# A lower bound that keeps the on-site repulsion, by freezing one spin at a time: the out-of-plane π electrons of the radical cation of dinitrogen dioxide

N₂O₂⁺, the radical cation of dinitrogen dioxide (SMILES O=NN=O, with its heavy atoms numbered from the left). Bond lengths in Å: O1–N2, N3–O4 1.15; N2–N3 1.17. We keep 5 electrons in 4 atom-centred combinations of ROHF/6-31G orbitals of the doublet, and freeze the other 24. They are 1 = p(O1), 2 = p(N2), 3 = p(N3), 4 = p(O4). Only the Coulomb integrals (pp|qq) are kept, and the mean field of the others is included in h.

H = Σ h_pq E_pq + ½ Σ (pq|rs) (E_pq E_rs − δ_qr E_ps), where E_pq = a†_p↑ a_q↑ + a†_p↓ a_q↓. It is defined by these rounded integrals, in units of 10 millihartree, with h_pq = h_qp and (pq|rs) = (qp|rs) = (rs|pq). Any others are zero.
h11 = −218, h22 = −246, h33 = −246, h44 = −218, h12 = −18, h13 = 3, h14 = −1, h23 = −19, h24 = 3, h34 = −18
(11|11) = 84, (11|22) = 39, (11|33) = 22, (11|44) = 15, (22|22) = 79, (22|33) = 39, (22|44) = 22, (33|33) = 79, (33|44) = 39, (44|44) = 84

Proved bounds are rounded outwards, gaps and percentages come from the printed bounds, and a number after “at most” is rounded up. Means, estimates and other approximate numbers below are rounded one at a time, so a list of them can miss its exact total in the last digit, and one that shows as zero may just be small.

The aim is to bound the lowest energy E of 5 electrons from below, by an argument whose matrices have only one row for each orbital. Write n1 = E_11, T12 = E_12 + E_21 and so on, and |A|² = A†A.

## A trial state

For an upper bound use a Gutzwiller state ψ. Start from the determinant with these molecular orbitals, given as unnormalized combinations of orbitals 1 to 4:
two electrons in each of (50, 38, 11, −9) and (−9, 11, 38, 50)
one up electron in (25, −21, −21, 25)
Expand it in occupations of the original orbitals, and multiply each term by g_p for every doubly occupied p, with g = (0.4, 0.8, 0.8, 0.4).
Summing exactly over its 24 determinants gives, for the occupations and the main hops,
⟨n1⟩ ≈ 1.22, ⟨n2⟩ ≈ 1.28, ⟨n3⟩ ≈ 1.28, ⟨n4⟩ ≈ 1.22, ⟨T12⟩ ≈ 1.21, ⟨T23⟩ ≈ 1.10, ⟨T34⟩ ≈ 1.21
The one-electron part of H has the mean −1228.896 and the repulsion 356.044, both rounded up, so E ≤ −872.85.

## Dropping the fluctuations

Measure the charges from round values near their means, δn = n − (1.2, 1.3, 1.3, 1.2), and let W = ½ Σ (pp|qq) δn_p δn_q, summed over all p and q. Then
H − W = −532.3 − 61.9 n1 − 58.9 n2 − 58.9 n3 − 61.9 n4 − 18 T12 + 3 T13 − T14 − 19 T23 + 3 T24 − 18 T34
Call the matrix of this one-electron operator F. Its eigenvalues, rounded down and checked exactly, are −87.18, −73.88, −53.63 and −26.93. The Coulomb matrix (pp|qq) is positive definite, so dropping W and filling the lowest levels gives Onsager's bound, E ≥ −532.3 − 2·87.18 − 2·73.88 − 53.63 = −908.05.

That is about 35.20 below the upper bound, and ⟨W⟩ in ψ accounts for 28.58 of it, because hopping keeps the charges fluctuating:
⟨δn1²⟩ ≈ 0.24, ⟨δn2²⟩ ≈ 0.38, ⟨δn3²⟩ ≈ 0.38, ⟨δn4²⟩ ≈ 0.24

## How much on-site repulsion can be kept

The next argument can handle on-site terms ½ u_p δn_p², so take as much of them out of W as leaves the rest a sum of squares. Then Σ u_p c_p² can't exceed Σ (pp|qq) c_p c_q for any charges c that add up to zero. The tightest limits from moving one charge between two orbitals, along with the tightest for each orbital, are
u1 + u2 ≤ 85, u2 + u3 ≤ 80, u3 + u4 ≤ 85
W is smallest on a pattern of charges near c = (−1, 2, −2, 1), which gives the limit u1 + 4 u2 + 4 u3 + u4 ≤ 322.
Each unit of u_p gains about ½ ⟨δn_p²⟩, and the estimates here use unrounded values. Equal values can go up to about 32.2, for an estimated gain of 20.0. By this estimate, it is better to spend where the fluctuation is largest for its coefficient in these limits. Within the limits from every possible c, we maximize a weighted sum of the √(u_p + ū), where ū is the limit for equal values. We try weighting by the fluctuations, and then by how fast each u_p raises the next argument's bound, and keep the u with the higher bound. Tuning numerically gives
u = (46, 27, 27, 46), with an estimated gain of 21.4.
With these values, the rest of W is smallest on a pattern of charges near c = (−2, 3, −3, 2), which gives the limit 4 u1 + 9 u2 + 9 u3 + 4 u4 ≤ 864.
The δn add up to zero, so eliminate δn4 from W′ = W − ½ Σ u_p δn_p² and complete the square in each of the others in turn. The weights are about 23, 5.6 and 0.43, all positive, so W′ ≥ 0, and dropping it leaves a Hubbard model.

## Freezing one spin at a time

Let z_p = n_p − 1 and s_pσ = 2 a†_pσ a_pσ − 1, which is ±1. Then ½ u_p z_p² = Δ_p (1 + s_p↑ s_p↓), with Δ = u/4. Following Langer and Mattis, give half of this interaction to each spin. The up electrons then move in a potential ±Δ_p that the down electrons set:
K↑ = Σ M_pq (a†_p↑ a_q↑ − ½ δ_pq), with M_pq = f_pq + δ_pq Δ_p s_p↓,
and likewise for K↓. Off the diagonal, f = F. On it, f_pp = F_pp − u_p z̄_p − μ − v_p, where z̄ = z − δn is roughly the mean of z, and μ is a chemical potential, which is tuned, and usually puts zero between the filled and empty eigenvalues of f, or near a half-filled one. The terms v_p z_p are held back to cancel ones that the squares will produce, so v is adjusted to match those, both before and after the squares are rounded. Take
Δ = (11.5, 6.75, 6.75, 11.5)
z̄ = (0.2, 0.3, 0.3, 0.2)
μ = −55
v = (−4.7, −1.4, −1.3, −4.5)
Then f has the diagonal (−11.4, −10.6, −10.7, −11.6). The constant gains tr F + Σ Δ + ½ Σ u z̄² + μ Σ z, and becomes −532.3 − 241.6 + 36.5 + 4.27 − 55 = −788.13. So
H ≥ K↑ + K↓ − 788.13 − 4.7 z1 − 1.4 z2 − 1.3 z3 − 4.5 z4

For two vectors χ and φ, let C = Σ χ_p a_p↑ and B = Σ (Mφ)_p a_p↑. The s_p↓ commute with every a_q↑, so B†B + BB† is just |Mφ|², and the terms with six fermion operators cancel between these two squares:
|wC + B|² + |wC† − B†|² = w² |χ|² + |Mφ|² + w ([C†, B] + [B†, C])
If the χ and φ run over dual bases, the commutators add up to 4K↑. Since s² = 1, |Mφ|² = φ·Qφ + 2 Σ Δ_p φ_p (fφ)_p s_p↓, where Q = f² + Δ². So, dividing by 4w and adding the two spins,
K↑ + K↓ ≥ −Σ (w |χ|² + φ·Qφ/w)/2 − Σ r_p z_p, with r_p = Δ_p Σ φ_p (fφ)_p/w,
where the unlabelled sums run over the basis, and each member has its own w > 0. Call the first sum the cost. The lower triangle of Q, rounded, is
1: 596
2: 336, 852
3: 294, 297, 854
4: −85, 293, 341, 601

## Choosing the basis

The simplest choice makes χ = φ each orbital in turn, with w = √Q_pp. The cost is then about 24.4 + 29.2 + 29.2 + 24.5 = 107.3, which would give about −895.4 if the terms in z still cancelled. That wastes the off-diagonal part of Q. Replacing the basis vector φ⁽ᵏ⁾ by φ⁽ᵏ⁾ − x φ⁽ʲ⁾, and χ⁽ʲ⁾ by χ⁽ʲ⁾ + x χ⁽ᵏ⁾, keeps the bases dual. To second order it is best at x = Q_jk/(w_j (w_j + w_k)), where it gains Q_jk²/(2 w_j w_k (w_j + w_k)). These are the pairs with a Q_jk that is not rounded to zero, or the twelve largest if there are more, worked out from the unrounded Q.

| j, k | x | estimated gain |
| --- | --- | --- |
| 1, 2 | 0.26 | 1.48 |
| 1, 3 | 0.22 | 1.13 |
| 1, 4 | −0.07 | 0.12 |
| 2, 3 | 0.17 | 0.88 |
| 2, 4 | 0.19 | 1.12 |
| 3, 4 | 0.22 | 1.51 |

No basis can bring the cost below the trace of √Q, which is about 100.1. That is reached when Σ w χχᵀ = √Q, so take the χ from completing squares in √Q, which to first order gives the x above. We choose the basis before the last adjustment of v, and so with a Q slightly different from the one shown. The dual vectors φ form a triangular matrix. Round it to one decimal, move entries below its diagonal by 0.1 where that lowers the cost, and drop those that gain almost nothing. The χ are then the exact duals of the φ, and are shown rounded. Each w is near √(φ·Qφ/|χ|²), and each cost (w |χ|² + φ·Qφ/w)/2 is rounded up.

| φ | χ | φ·Qφ | w | cost |
| --- | --- | --- | --- | --- |
| (1, 0, 0, 0) | (1, 0.3, 0.23, −0.171) | 596.2 | 23 | 26.45 |
| (−0.3, 1, 0, 0) | (0, 1, 0.1, 0.23) | 704 | 26 | 27.36 |
| (−0.2, −0.1, 1, 0) | (0, 0, 1, 0.3) | 723 | 26 | 28.08 |
| (0.3, −0.2, −0.3, 1) | (0, 0, 0, 1) | 334.6 | 18 | 18.3 |

They give r ≈ (−4.721, −1.384, −1.305, −4.536). Since |z_p| ≤ 1, what is left of Σ (v_p − r_p) z_p is at least −0.08. Hence
E ≥ −788.13 − 26.45 − 27.36 − 28.08 − 18.3 − 0.08 = −888.4
which closes 56% of the gap between Onsager's bound and the upper bound.

## Where the slack is

The lower bound is at most 15.55 below the upper bound. Evaluating each nonnegative part in ψ shows where that slack lies.

| part | slack |
| --- | --- |
| W′, the repulsion that was dropped | 7.19 |
| the squares of the first row | 1.65 |
| the squares of the second row | 1.55 |
| the squares of the third row | 2.00 |
| the squares of the fourth row | 3.05 |
| rounding, and the leftover terms in z | 0.11 |

## Result

So −888.40 ≤ E ≤ −872.85 is proved for this Hamiltonian. The window is 15.55 wide (about 156 millihartree). Diagonalizing in floating point gives E ≈ −873.43, which isn't part of the proof.

# The same method for the out-of-plane π electrons of the radical cation of dinitrogen dioxide with its N2–N3 bond stretched to 1.35 Å

N₂O₂⁺, the radical cation of dinitrogen dioxide (SMILES O=NN=O, with its heavy atoms numbered from the left), with its N2–N3 bond stretched from 1.17 to 1.35 Å. Bond lengths in Å: O1–N2, N3–O4 1.15. We keep 5 electrons in 4 atom-centred combinations of ROHF/6-31G orbitals of the doublet, and freeze the other 24. They are 1 = p(O1), 2 = p(N2), 3 = p(N3), 4 = p(O4). Only the Coulomb integrals (pp|qq) are kept, and the mean field of the others is included in h.

H = Σ h_pq E_pq + ½ Σ (pq|rs) (E_pq E_rs − δ_qr E_ps), where E_pq = a†_p↑ a_q↑ + a†_p↓ a_q↓. It is defined by these rounded integrals, in units of 10 millihartree, with h_pq = h_qp and (pq|rs) = (qp|rs) = (rs|pq). Any others are zero.
h11 = −217, h22 = −234, h33 = −234, h44 = −217, h12 = −18, h13 = 2, h14 = −1, h23 = −13, h24 = 2, h34 = −18
(11|11) = 84, (11|22) = 39, (11|33) = 21, (11|44) = 15, (22|22) = 77, (22|33) = 35, (22|44) = 21, (33|33) = 77, (33|44) = 39, (44|44) = 84

The aim is to bound the lowest energy E of 5 electrons from below, by an argument whose matrices have only one row for each orbital.

## A trial state

For an upper bound use a Gutzwiller state ψ. Start from the determinant with these molecular orbitals, given as unnormalized combinations of orbitals 1 to 4:
two electrons in each of (20, 14, 3, −2) and (−2, 3, 14, 20)
one up electron in (−19, 20, 20, −19)
Expand it in occupations of the original orbitals, and multiply each term by g_p for every doubly occupied p, with g = (0.45, 0.8, 0.8, 0.45).
Summing exactly over its 24 determinants gives, for the occupations and the main hops,
⟨n1⟩ ≈ 1.27, ⟨n2⟩ ≈ 1.23, ⟨n3⟩ ≈ 1.23, ⟨n4⟩ ≈ 1.27, ⟨T12⟩ ≈ 1.31, ⟨T23⟩ ≈ 0.96, ⟨T34⟩ ≈ 1.31
The one-electron part of H has the mean −1188.388 and the repulsion 345.188, both rounded up, so E ≤ −843.20.

## Dropping the fluctuations

Measure the charges from round values near their means, δn = n − (1.3, 1.2, 1.2, 1.3), and let W = ½ Σ (pp|qq) δn_p δn_q, summed over all p and q. Then
H − W = −515.79 − 58.3 n1 − 60.1 n2 − 60.1 n3 − 58.3 n4 − 18 T12 + 2 T13 − T14 − 13 T23 + 2 T24 − 18 T34
Its eigenvalues, rounded down and checked exactly, are −83.63, −72.85, −48.78 and −31.56. The Coulomb matrix (pp|qq) is positive definite, so dropping W and filling the lowest levels gives Onsager's bound, E ≥ −515.79 − 2·83.63 − 2·72.85 − 48.78 = −877.53.

That is about 34.33 below the upper bound, and ⟨W⟩ in ψ accounts for 30.05 of it, because hopping keeps the charges fluctuating:
⟨δn1²⟩ ≈ 0.27, ⟨δn2²⟩ ≈ 0.39, ⟨δn3²⟩ ≈ 0.39, ⟨δn4²⟩ ≈ 0.27

## How much on-site repulsion can be kept

The next argument can handle on-site terms ½ u_p δn_p², so take as much of them out of W as leaves the rest a sum of squares. Then Σ u_p c_p² can't exceed Σ (pp|qq) c_p c_q for any charges c that add up to zero. The tightest limits from moving one charge between two orbitals, along with the tightest for each orbital, are
u1 + u2 ≤ 83, u2 + u3 ≤ 84, u3 + u4 ≤ 83
W is smallest on a pattern of charges near c = (−1, 2, −2, 1), which gives the limit u1 + 4 u2 + 4 u3 + u4 ≤ 330.
Equal values can go up to about 33.0, for an estimated gain of 21.7. Tuning numerically gives
u = (41, 30, 30, 41), with an estimated gain of 22.7.
With these values, the rest of W is smallest on a pattern of charges near c = (−2, 3, −3, 2), which gives the limit 4 u1 + 9 u2 + 9 u3 + 4 u4 ≤ 876.
The δn add up to zero, so eliminate δn4 from W′ = W − ½ Σ u_p δn_p² and complete the square in each of the others in turn. The weights are about 28, 5.1 and 0.42, all positive, so W′ ≥ 0, and dropping it leaves a Hubbard model.

## Freezing one spin at a time

Take
Δ = (10.25, 7.5, 7.5, 10.25)
z̄ = (0.3, 0.2, 0.2, 0.3)
μ = −53
v = (−4.4, −1.8, −1.9, −4.2)
Then f has the diagonal (−13.2, −11.3, −11.2, −13.4). The constant gains tr F + Σ Δ + ½ Σ u z̄² + μ Σ z, and becomes −515.79 − 236.8 + 35.5 + 4.89 − 53 = −765.2. So
H ≥ K↑ + K↓ − 765.2 − 4.4 z1 − 1.8 z2 − 1.9 z3 − 4.2 z4

The lower triangle of Q, rounded, is
1: 608
2: 413, 681
3: 203, 221, 679
4: −45, 203, 415, 614

## Choosing the basis

The simplest choice makes χ = φ each orbital in turn, with w = √Q_pp. The cost is then about 24.7 + 26.1 + 26.1 + 24.8 = 101.7, which would give about −866.9 if the terms in z still cancelled. That wastes the off-diagonal part of Q. These are the pairs with a Q_jk that is not rounded to zero, or the twelve largest if there are more, worked out from the unrounded Q.

| j, k | x | estimated gain |
| --- | --- | --- |
| 1, 2 | 0.33 | 2.61 |
| 1, 3 | 0.16 | 0.63 |
| 1, 4 | −0.04 | 0.03 |
| 2, 3 | 0.16 | 0.69 |
| 2, 4 | 0.15 | 0.62 |
| 3, 4 | 0.31 | 2.62 |

No basis can bring the cost below the trace of √Q, which is about 92.9. That is reached when Σ w χχᵀ = √Q, so take the χ from completing squares in √Q, which to first order gives the x above.

| φ | χ | φ·Qφ | w | cost |
| --- | --- | --- | --- | --- |
| (1, 0, 0, 0) | (1, 0.4, 0.2, −0.14) | 608.3 | 22 | 27.25 |
| (−0.4, 1, 0, 0) | (0, 1, 0, 0.2) | 448 | 21 | 21.59 |
| (−0.2, 0, 1, 0) | (0, 0, 1, 0.4) | 621.7 | 23 | 26.86 |
| (0.3, −0.2, −0.4, 1) | (0, 0, 0, 1) | 301 | 17 | 17.36 |

They give r ≈ (−4.471, −1.823, −1.961, −4.160). Since |z_p| ≤ 1, what is left of Σ (v_p − r_p) z_p is at least −0.2. Hence
E ≥ −765.2 − 27.25 − 21.59 − 26.86 − 17.36 − 0.2 = −858.46
which closes 56% of the gap between Onsager's bound and the upper bound.

## Where the slack is

The lower bound is at most 15.26 below the upper bound.

| part | slack |
| --- | --- |
| W′, the repulsion that was dropped | 7.35 |
| the squares of the first row | 1.41 |
| the squares of the second row | 1.59 |
| the squares of the third row | 1.52 |
| the squares of the fourth row | 3.14 |
| rounding, and the leftover terms in z | 0.25 |

## Result

So −858.46 ≤ E ≤ −843.20 is proved for this Hamiltonian. The window is 15.26 wide (about 153 millihartree). Diagonalizing in floating point gives E ≈ −843.57, which isn't part of the proof.

# The same method for the out-of-plane π electrons of the radical cation of dinitrogen dioxide with its N2–N3 bond stretched to 2.10 Å

N₂O₂⁺, the radical cation of dinitrogen dioxide (SMILES O=NN=O, with its heavy atoms numbered from the left), with its N2–N3 bond stretched from 1.17 to 2.10 Å. Bond lengths in Å: O1–N2, N3–O4 1.15. We keep 5 electrons in 4 atom-centred combinations of ROHF/6-31G orbitals of the doublet, and freeze the other 24. They are 1 = p(O1), 2 = p(N2), 3 = p(N3), 4 = p(O4). Only the Coulomb integrals (pp|qq) are kept, and the mean field of the others is included in h.

H = Σ h_pq E_pq + ½ Σ (pq|rs) (E_pq E_rs − δ_qr E_ps), where E_pq = a†_p↑ a_q↑ + a†_p↓ a_q↓. It is defined by these rounded integrals, in units of 10 millihartree, with h_pq = h_qp and (pq|rs) = (qp|rs) = (rs|pq). Any others are zero.
h11 = −213, h22 = −200, h33 = −200, h44 = −213, h12 = −18, h13 = 1, h14 = −1, h23 = −3, h24 = 1, h34 = −18
(11|11) = 84, (11|22) = 38, (11|33) = 17, (11|44) = 12, (22|22) = 73, (22|33) = 25, (22|44) = 17, (33|33) = 73, (33|44) = 38, (44|44) = 84

The aim is to bound the lowest energy E of 5 electrons from below, by an argument whose matrices have only one row for each orbital.

## A trial state

For an upper bound use a Gutzwiller state ψ. Start from the determinant with these molecular orbitals, given as unnormalized combinations of orbitals 1 to 4:
two electrons in each of (5, 3, 0, 0) and (0, 0, 3, 5)
one up electron in (−3, 5, 5, −3)
Expand it in occupations of the original orbitals, and multiply each term by g_p for every doubly occupied p, with g = (0.6, 0.7, 0.7, 0.6).
Summing exactly over its 16 determinants gives, for the occupations and the main hops,
⟨n1⟩ ≈ 1.47, ⟨n2⟩ ≈ 1.03, ⟨n3⟩ ≈ 1.03, ⟨n4⟩ ≈ 1.47, ⟨T12⟩ ≈ 1.36, ⟨T34⟩ ≈ 1.36
The one-electron part of H has the mean −1090.3109 and the repulsion 310.1603, both rounded up, so E ≤ −780.15.

## Dropping the fluctuations

Measure the charges from round values near their means, δn = n − (1.5, 1, 1, 1.5), and let W = ½ Σ (pp|qq) δn_p δn_q, summed over all p and q. Then
H − W = −479 − 56 n1 − 56 n2 − 56 n3 − 56 n4 − 18 T12 + T13 − T14 − 3 T23 + T24 − 18 T34
Its eigenvalues, rounded down and checked exactly, are −75.03, −73.03, −40.98 and −34.98. The Coulomb matrix (pp|qq) is positive definite, so dropping W and filling the lowest levels gives Onsager's bound, E ≥ −479 − 2·75.03 − 2·73.03 − 40.98 = −816.1.

That is about 35.95 below the upper bound, and ⟨W⟩ in ψ accounts for 31.06 of it, because hopping keeps the charges fluctuating:
⟨δn1²⟩ ≈ 0.31, ⟨δn2²⟩ ≈ 0.35, ⟨δn3²⟩ ≈ 0.35, ⟨δn4²⟩ ≈ 0.31

## How much on-site repulsion can be kept

The next argument can handle on-site terms ½ u_p δn_p², so take as much of them out of W as leaves the rest a sum of squares. Then Σ u_p c_p² can't exceed Σ (pp|qq) c_p c_q for any charges c that add up to zero. The tightest limits from moving one charge between two orbitals, along with the tightest for each orbital, are
u1 + u2 ≤ 81, u2 + u3 ≤ 96, u3 + u4 ≤ 81
W is smallest on a pattern of charges near c = (−1, 2, −2, 1), which gives the limit u1 + 4 u2 + 4 u3 + u4 ≤ 360.
Equal values can go up to about 35.8, for an estimated gain of 23.5. Tuning numerically gives
u = (48, 29, 29, 48), with an estimated gain of 24.8.
With these values, the rest of W is smallest on a pattern of charges near c = (−1, 1, −1, 1), which gives the limit u1 + u2 + u3 + u4 ≤ 156.
The δn add up to zero, so eliminate δn4 from W′ = W − ½ Σ u_p δn_p² and complete the square in each of the others in turn. The weights are about 24, 1.9 and 0.57, all positive, so W′ ≥ 0, and dropping it leaves a Hubbard model.

## Freezing one spin at a time

Take
Δ = (12, 7.25, 7.25, 12)
z̄ = (0.5, 0, 0, 0.5)
μ = −48
v = (−6.8, −0.5, −0.6, −7)
Then f has the diagonal (−25.2, −7.5, −7.4, −25). The constant gains tr F + Σ Δ + ½ Σ u z̄² + μ Σ z, and becomes −479 − 224 + 38.5 + 12 − 48 = −700.5. So
H ≥ K↑ + K↓ − 700.5 − 6.8 z1 − 0.5 z2 − 0.6 z3 − 7 z4

The lower triangle of Q, rounded, is
1: 1105
2: 585, 443
3: 39, 9, 441
4: 14, 40, 579, 1095

## Choosing the basis

The simplest choice makes χ = φ each orbital in turn, with w = √Q_pp. The cost is then about 33.2 + 21.0 + 21.0 + 33.1 = 108.3, which would give about −808.8 if the terms in z still cancelled. That wastes the off-diagonal part of Q. These are the pairs with a Q_jk that is not rounded to zero, or the twelve largest if there are more, worked out from the unrounded Q.

| j, k | x | estimated gain |
| --- | --- | --- |
| 1, 2 | 0.32 | 4.50 |
| 1, 3 | 0.02 | 0.02 |
| 1, 4 | 0.01 | 0.00 |
| 2, 3 | 0.01 | 0.00 |
| 2, 4 | 0.03 | 0.02 |
| 3, 4 | 0.51 | 4.46 |

No basis can bring the cost below the trace of √Q, which is about 96.0. That is reached when Σ w χχᵀ = √Q, so take the χ from completing squares in √Q, which to first order gives the x above.

| φ | χ | φ·Qφ | w | cost |
| --- | --- | --- | --- | --- |
| (1, 0, 0, 0) | (1, 0.4, 0.06, 0.02) | 1105 | 31 | 35.87 |
| (−0.4, 1, 0, 0) | (0, 1, −0.1, 0.13) | 152 | 12 | 12.5 |
| (−0.1, 0.1, 1, 0) | (0, 0, 1, 0.7) | 439 | 17 | 25.58 |
| (0.1, −0.2, −0.7, 1) | (0, 0, 0, 1) | 489.7 | 22 | 22.13 |

They give r ≈ (−6.742, −0.449, −0.531, −6.927). Since |z_p| ≤ 1, what is left of Σ (v_p − r_p) z_p is at least −0.26. Hence
E ≥ −700.5 − 35.87 − 12.5 − 25.58 − 22.13 − 0.26 = −796.84
which closes 54% of the gap between Onsager's bound and the upper bound.

## Where the slack is

The lower bound is at most 16.69 below the upper bound.

| part | slack |
| --- | --- |
| W′, the repulsion that was dropped | 6.26 |
| the squares of the first row | 2.43 |
| the squares of the second row | 2.31 |
| the squares of the third row | 1.14 |
| the squares of the fourth row | 4.34 |
| rounding, and the leftover terms in z | 0.21 |

## Result

So −796.84 ≤ E ≤ −780.15 is proved for this Hamiltonian. The window is 16.69 wide (about 167 millihartree). Diagonalizing in floating point gives E ≈ −780.21, which isn't part of the proof.